Barta's bound for the XXZ model on an 8-site fragment of the triangular lattice

For 8 spins 1/2, H = Σ (SᵢˣSⱼˣ + SᵢʸSⱼʸ + 2 SᵢᶻSⱼᶻ) over 8 bonds: 1–3, 2–3, 2–4, 3–5, 4–6, 5–7, 6–7, 7–8. Bound the lowest energy E with total Sᶻ = 1, and the step from E to the lowest energy with Sᶻ = 2.

Bounds are rounded outwards (lower ones down, upper ones up) unless marked “about”, and the stars' minima are rounded down. Errors and the step's range come from the printed bounds.

Rotating the sublattice {3,4,7} by π about z (Marshall) makes every exchange element −1/2, so E ≥ min Hψ/ψ for any ψ > 0 on the 56 configurations with 3 spins down. If a counts antiparallel bonds, ψ = 1 has Hψ/ψ = 4 − 1.5a. As a is at most 8 and averages 8×2×3×5/(8×7) = 30/7, −8 ≤ E ≤ −2.428.

Take ψ = tᵃ with t = 1.73. Exchanging an antiparallel bond's spins adds −½t^(the change in a) to the diagonal energy. The worst configuration at each a:
a | configurations | down spins of the worst | Hψ/ψ
8 | 1 | {3,4,7} | −4 − ½(4t⁻² + 4t⁻³) ≥ −5.055
6 | 7 | {2,3,7} | −2 − ½(t² + 1 + 2t⁻¹ + t⁻² + t⁻³) ≥ −4.839
5 | 18 | {3,4,5} | −1 − ½(t³ + 2 + t⁻¹ + t⁻²) ≥ −5.045
4 | 15 | {1,6,7} | −½(2t² + t + 1) ≥ −4.358
3 | 10 | {2,3,5} | 1 − ½(t³ + 2t²) ≥ −4.582
2 | 5 | {1,3,5} | 2 − ½(2t³) ≥ −3.178
So E ≥ −5.055. Raising t worsens the row a = 5, and lowering it a = 8. Numerically, those values of a hold 9.1% and 72% of the true state's weight.

For comparison, a star of d bonds with Sᶻ = m has its lowest level at −Δ/4 − ½√((d+1)²/4 + (Δ² − 1)m²) if |m| ≤ (d − 1)/2, where Δ = 2 is the zz coupling. Its polarized states, at Δd/4, lie higher. H is the sum of the stars of 2 and 3 bonds around {3,4,7}, with the minima −0.5 − ½√(1.5² + 3×0.5²) and −0.5 − ½√(2² + 3×1²), so E ≥ −1.367 − 2×1.823 = −5.013.

The eigenvector certifies −4.78458 ≤ E ≤ −4.78457. Barta's and Rayleigh's bounds, each optimized, with parameters counted after symmetry and errors relative to that upper end:
  tᵃ (1 parameter): −5.053 (5.6%) and −4.570 (4.5%)
  a factor per bond and site (8 parameters): −4.829 (0.93%) and −4.734 (1.1%)
  + pairs at distance 2 (14 parameters): −4.814 (0.62%) and −4.772 (0.26%)
  + all pairs (15 parameters): −4.814 (0.62%) and −4.772 (0.26%)
Rayleigh's best t is about 2.272, and at its unrounded value Barta's bound is about −10.0.

With 2 spins down, such functions give [−2.80404, −2.80403]. So by them alone the step lies between −2.80404 + 4.772 = 1.96796 and −2.80403 + 4.814 = 2.00997. That sector's eigenvector certifies [−2.80404, −2.80403], and the two eigenvectors narrow the difference to [1.98053, 1.98055].